A strict-correlation bound on the ground state of three electrons hopping on 6 sites of a triangular lattice

A finite lattice model has three spin-polarized electrons, at most one per site. Along two unit vectors at 60°, the sites are A (3,0), B (1,1), C (2,1), D (3,1), E (0,2), F (1,2):

      A
   B C D
  E F

The softened Coulomb pair energy 120/(r + 1) is rounded to w = 60, 44, 40, 33 at squared distances r² = 1, 3, 4, 7. A neutralizing background, −(1/2)Σ_j w_ij, gives the rounded site energies v = A −119, B −132, C −142, D −119, E −115, F −132. With n_i counting the particles on site i, the Hamiltonian is Ĥ = T + Σ v_i n_i + W, where W is the total repulsion and T hops with amplitude −t = −10 along the bonds AC, AD, BC, BE, BF, CD, CF, EF. E₀ is its lowest eigenvalue.

Bounds are rounded outwards (lower ones down, upper ones up). Gaps come from the printed numbers.

The pair energies are
   B  C  D  E  F
A 44 60 60 33 40
B    60 40 60 60
C       60 44 60
D          33 44
E             60

Upper bounds. Without hopping, a best configuration (list of occupied sites) is ABF, with repulsion 44 + 40 + 60 = 144 and site energy −383, so E₀ ≤ −239. A trial vector from diagonalizing 20 states gives E₀ ≤ −271.767, with ⟨n⟩ = A 0.47, B 0.30, C 0.65, D 0.47, E 0.81, F 0.30. Gaps are relative to the 32.767 that hopping gains.

Lower bounds. For any potential u, Ĥ = (T + Σ (v_i + u_i) n_i) + (W − Σ u_i n_i). The first part describes free fermions, and is at least the sum of its lowest filled levels, which are rounded down here. The second is classical, and is at least its minimum over the 20 configurations.
1. Take u = 0. The filled levels sum to −161.413 − 140.035 − 122.000 = −423.448. The classical minimum is 126, at ADE. So E₀ ≥ −297.448 (gap 78%).
2. Take u = −v, which leaves bare hopping. The filled levels sum to −28.423 − 15.070 + 5.069 = −38.424. The classical minimum is 144 − 383 = −239, at ABF (tied with ACE, BDF and CDE). So E₀ ≥ −277.424 (gap 17%).
3. Take the mean field of the trial occupations, Σ_{j≠i} w_ij ⟨n_j⟩, rounded and shifted: u = (23, 49, 32, 23, 0, 49). The filled levels sum to −128.525 − 118.700 − 97.797 = −345.022. The classical minimum is 144 − 121 = 23, at ABF (tied with BDF). So E₀ ≥ −322.022 (gap 153%).
4. Maximize over u, which is Kohn–Sham theory with the strictly correlated functional, and round: u = (0, 18, 25, 0, 4, 18). The filled levels sum to −144.222 − 131.232 − 109.122 = −384.576. The classical minimum is 144 − 36 = 108, at ABF (tied with ACE, BDF and CDE). So E₀ ≥ −276.576 (gap 15%).

Before u is rounded, mixtures of the free ground states and of the classical minima share one density, A 0.50, B 0.34, C 0.66, D 0.50, E 0.66, F 0.34 (uncertified). The gap of 4.809 has two sources: the trial vector lies 0.569 above step 4's sum of levels and 4.240 above its classical minimum. Eight of the vector's likeliest configurations are
configuration | repulsion W | Σu | W − Σu above its minimum | probability
ACE | 60 + 33 + 44 = 137 | 29 | 0 | 0.204
CDE | 60 + 44 + 33 = 137 | 29 | 0 | 0.204
AEF | 33 + 40 + 60 = 133 | 22 | 3 | 0.094
BDE | 40 + 60 + 33 = 133 | 22 | 3 | 0.094
ABE | 44 + 33 + 60 = 137 | 22 | 7 | 0.082
DEF | 33 + 44 + 60 = 137 | 22 | 7 | 0.082
ACF | 60 + 40 + 60 = 160 | 43 | 9 | 0.051
BCD | 60 + 40 + 60 = 160 | 43 | 9 | 0.051

Changing the hopping, with u optimized anew and each gap relative to that hopping's gain:
t | E₀ ≥, with u = 0 | E₀ ≥, best u | E₀ ≤ | gap
1 | −280.3 | −242.76 | −240.58 | 138%
3 | −281.8 | −250.28 | −246.22 | 56%
10 | −297.5 | −276.576 | −271.767 | 15%
30 | −367.1 | −351.94 | −348.14 | 3.5%
100 | −634.7 | −620.32 | −616.92 | 0.90%